An electron in a layer with image forces and an electric field: hypervirial bounds

In effective atomic units, H = −½ d²/dz² − 0.25/z + 0.02z acts in the 1D continuum region 0 < z < 10, with ψ = 0 on both walls. The 1/z term is the attraction to an image charge. The electric force is 0.02, towards the left wall. Use moments of the density to locate E, the lowest level, and its force on the wall at z = R = 10, meaning −∂E/∂R at fixed potential.

Bounds, including intermediate ones, are rounded outwards (lower ones down, upper ones up), and the e at which the search starts is rounded down. Gaps come from the printed numbers.

With z = 10x and e = 200E, u = ψ obeys −u″ + Qu = eu, where Q = −5/x + 40x. Let ∫u² dx = 1 and w = u′(1)². For g(0) = 0, the commutator with g∂ + ∂g gives ⟨Dg⟩ = g(1)w, where Dg = ½g‴ + 2(e − Q)g′ − Q′g. So
  g = x: w = 2e + 5⟨1/x⟩ − 120⟨x⟩
  g = x²: w = 4e⟨x⟩ + 15 − 200⟨x²⟩
  g = x³: w = 6e⟨x²⟩ + 3 + 25⟨x⟩ − 280⟨x³⟩
  g = x⁴: w = 8e⟨x³⟩ + 12⟨x⟩ + 35⟨x²⟩ − 360⟨x⁴⟩
  g = x⁵: w = 10e⟨x⁴⟩ + 30⟨x²⟩ + 45⟨x³⟩ − 440⟨x⁵⟩
  g = x⁶: w = 12e⟨x⁵⟩ + 60⟨x³⟩ + 55⟨x⁴⟩ − 520⟨x⁶⟩
  g = x⁷: w = 14e⟨x⁶⟩ + 105⟨x⁴⟩ + 65⟨x⁵⟩ − 600⟨x⁷⟩
If Dg > 0 inside and g(1) ≤ 0, the two sides have opposite signs, so no level has that e. Dg is linear in e, so checking two energies excludes all between. The windows below are placed knowing the levels, from local-energy bounds.

The term 0.02z is at least 0. Removing the wall at z = 10 lowers every level, to the Coulomb level n = 1, so E ≥ −0.25²/(2·1²) = −0.03125. The search therefore starts at e = −7.

g = 3x − 25x² + 53x³ − 39x⁴ has g(1) = −8 and
  x·Dg = e(6x − 100x² + 318x³ − 312x⁴) + 15 − 216x + 497x² + 3635x³ − 14840x⁴ + 14040x⁵.
At e = −7 that is 15 − 258x + 1197x² + 1409x³ − 12656x⁴ + 14040x⁵, which stays above 1.3 on 0 < x < 1, coming closest near x = 0.11.
At e = −2 that is 15 − 228x + 697x² + 2999x³ − 14216x⁴ + 14040x⁵, which stays above 0.18 on 0 < x < 1, coming closest near x = 0.13.
This excludes −7 ≤ e ≤ −2.

g = x − 16x² + 59x³ − 99x⁴ + 80x⁵ − 26x⁶ has g(1) = −1 and
  x·Dg = e(2x − 64x² + 354x³ − 792x⁴ + 800x⁵ − 312x⁶) + 5 − 63x + 167x² + 2135x³ − 14480x⁴ + 34210x⁵ − 35200x⁶ + 13520x⁷.
At e = −2 that is 5 − 67x + 295x² + 1427x³ − 12896x⁴ + 32610x⁵ − 34576x⁶ + 13520x⁷, which stays above 0.87 on 0 < x < 1, coming closest near x = 0.43.
At e = 4 that is 5 − 55x − 89x² + 3551x³ − 17648x⁴ + 37410x⁵ − 36448x⁶ + 13520x⁷, which stays above 0.15 on 0 < x < 1, coming closest near x = 0.41.
This excludes −2 ≤ e ≤ 4.

g = −24x² + 174x³ − 476x⁴ + 635x⁵ − 420x⁶ + 111x⁷ has g(1) = 0 and
  x·Dg = e(−96x² + 1044x³ − 3808x⁴ + 6350x⁵ − 5040x⁶ + 1554x⁷) + 162x − 1362x² + 7190x³ − 45345x⁴ + 159915x⁵ − 272185x⁶ + 218400x⁷ − 66600x⁸.
At e = 19 that is 162x − 3186x² + 27026x³ − 117697x⁴ + 280565x⁵ − 367945x⁶ + 247926x⁷ − 66600x⁸, which stays above 0.2x on 0 < x < 1, coming closest near x = 0.41.
At e = 26 that is 162x − 3858x² + 34334x³ − 144353x⁴ + 325015x⁵ − 403225x⁶ + 258804x⁷ − 66600x⁸, which stays above 1.2x on 0 < x < 1, coming closest near x = 0.70.
This excludes 19 ≤ e ≤ 26.

Local-energy bounds show that the lowest level is the only one between e = 4 and 19, with the next Δ ≈ 33.9 higher. For each degree of g, linear programs extend chains of excluded windows inwards from those two values until the steps become small, each aimed part of the way to the known level and checked exactly. On what is left, any g with g(1) = 1 puts w between the extremes of Dg.
degree | new windows | e ≥ | e ≤ | gap/Δ | w ≥ | w ≤ | seconds
4 | 0 | 4 | 19 | 0.44 | 0.0 | 8.6 | 0.06
6 | 2 | 5 | 19 | 0.41 | 0.0 | 5.6 | 0.1
8 | 14 | 9.5 | 13.5 | 0.12 | 0.6 | 3.0 | 0.3
10 | 10 | 9.7 | 11.8 | 0.062 | 1.57 | 2.18 | 0.3
12 | 16 | 10.1 | 11.3 | 0.035 | 1.71 | 2.02 | 0.6
14 | 10 | 10.17 | 11.01 | 0.025 | 1.73 | 1.95 | 0.5
16 | 11 | 10.27 | 10.83 | 0.017 | 1.75 | 1.90 | 0.6
The best of these give 0.0513 ≤ E ≤ 0.0542, and the force w/(2R³) = w/2000 lies between 0.000875 and 0.000950.

The eigenfunction has e ≈ 10.468, ⟨1/x⟩ ≈ 4.1319, ⟨x⟩ ≈ 0.33158 and ⟨x²⟩ ≈ 0.13539 (uncertified), so the first relation reads w ≈ 20.936 + 20.660 − 39.790 ≈ 1.81.